Glauber dynamics of a lattice gas on the checkerboard lattice

Every site of the checkerboard lattice (each site has 4 axial bonds and 2 diagonal bonds) has a particle (●) or none (○). A configuration's weight has a factor 0 per axial bond with both ends occupied, 1/4 per diagonal bond with both ends occupied and 1/5 per particle. At rate 1 each site is redrawn given the rest. Bound the generator's least nonzero decay rate Δ, for all large periodic systems whose sides are multiples of 6 cells.

All bounds and ranges are rounded outwards (lower limits down, upper ones up). The percentage width comes from the printed bounds.

Dobrushin's bound. A one-site difference between two coupled copies heals at rate 1. It spreads to a neighbour no faster than its influence, the total variation by which it changes that neighbour's law. So Δ ≥ 1 − Σ influence. Throughout, outside neighbours are treated as independent, even if shared or adjacent, which only adds cases. A site's law, as one neighbour (the partner) changes, with one row for each value of its odds:
other neighbours | odds ●:○ without the partner | P(●) if the partner is ●, ○ | influence
axial bond:
axial ●●●, diagonal ●● | 0:1 | 0, 0 | 0
axial ○○○, diagonal ●● | 1:80 | 0, 1/81 | 1/81
axial ○○○, diagonal ●○ | 1:20 | 0, 1/21 | 1/21
axial ○○○, diagonal ○○ | 1:5 | 0, 1/6 | 1/6
diagonal bond:
axial ●●●●, diagonal ● | 0:1 | 0, 0 | 0
axial ○○○○, diagonal ● | 1:20 | 1/81, 1/21 | 20/567
axial ○○○○, diagonal ○ | 1:5 | 1/21, 1/6 | 5/42
Here 1 − (4·1/6 + 2·5/42) gives Δ ≥ 2/21.

Pairs. Minus the generator is a sum H of projectors hₓ = 1 − (conditional average over site x), which commute unless adjacent, so H² ≥ H + Σ{h,h′} over bonds. Also {h,h′} ≥ −c(h + h′), with c the two sites' maximal correlation given the rest. The largest distinct values:
bond | their odds without each other | joint weights | c²
axial | 1:5, 1:5 | [[0,1], [1,5]] | 1²/(1·6·1·6) = 1/36
diagonal | 1:5, 1:5 | [[1,20], [20,100]] | 300²/(21·120·21·120) = 25/1764
So the largest c on each bond equals the largest influence, and this gains nothing on Dobrushin.

The coefficient of h may depend on the other sites, which h leaves alone. An exact check shows {h,h′} + ah + a′h′ ≥ 0 with these a, listed by the site's odds without its partner, for partner ●, ○ (a dash where h vanishes):
diagonal bond: 1:20 → 0.399, 0.031; 1:5 → 0.626, 0.091
axial bond: 1:80 → –, 0.013; 1:20 → –, 0.048; 1:5 → –, 0.167
Over its bonds, a site's a add up to 2·0.399 + 4·0.013 = 0.85 amid axial ○○○○, diagonal ●●; 0.031 + 0.626 + 4·0.048 = 0.849 amid axial ○○○○, diagonal ●○; 2·0.091 + 4·0.167 = 0.85 amid axial ○○○○, diagonal ○○. The largest possible sum is 0.85, so Δ ≥ 0.15.

Clusters. A semidefinite program shares the products in H² among the bonds and the connected sets of k sites, so that each set's Σb{h,h′} + Σah is ≥ 0 for every boundary. Then Δ ≥ 1 − Σa, summed over the sets that contain a site.
k | shapes | boundary cases | Δ ≥ (each a constant) | Δ ≥ (each a depends on the neighbours) | unknowns in the latter | seconds
2 | 2 | 14 | 0.0952 | 0.153 | 7 | 0.02
3 | 4 | 122 | 0.528 | 0.528 | 47 | 0.1
4 | 12 | 940 | 0.616 | 0.623 | 175 | 2
Without the positive products of non-neighbours, k = 4 gives 0.609.

Upper bound. Δ ≤ ⟨H²⟩/⟨H⟩ for any test function. Take Σεₓuₓ, with u = 1, 0 on ●, ○ and ε having phases in multiples of π/3 whose differences have mean cosine −1/4 on axial bonds and −1/2 on diagonal bonds (averaging over the pattern's symmetric images gives every such bond that mean). With dₓ = hₓuₓ, the ratio is 1 + 2Σ_bonds Re(ε*ε′)⟨dd′⟩/Σ_sites |ε|²⟨d²⟩. Each average lies between its extremes over all boundary conditions of a surrounding patch:
patch | ⟨d²⟩ | ⟨dd′⟩ axial | ⟨dd′⟩ diagonal | Δ ≤
10 sites (0.02 s) | 0.066 to 0.139 | 0.0072 to 0.0199 | 0.0053 to 0.0149 | 0.911
14 sites (0.04 s) | 0.066 to 0.118 | 0.0072 to 0.0158 | 0.0053 to 0.0142 | 0.895
20 sites (0.7 s) | 0.0687 to 0.0958 | 0.0075 to 0.0118 | 0.0056 to 0.0112 | 0.864
Per cell, the last is 1 + (−2·0.0075 − 2·0.0056)/(2·0.0958). So 0.623 ≤ Δ ≤ 0.864, a width of 28% of the upper bound.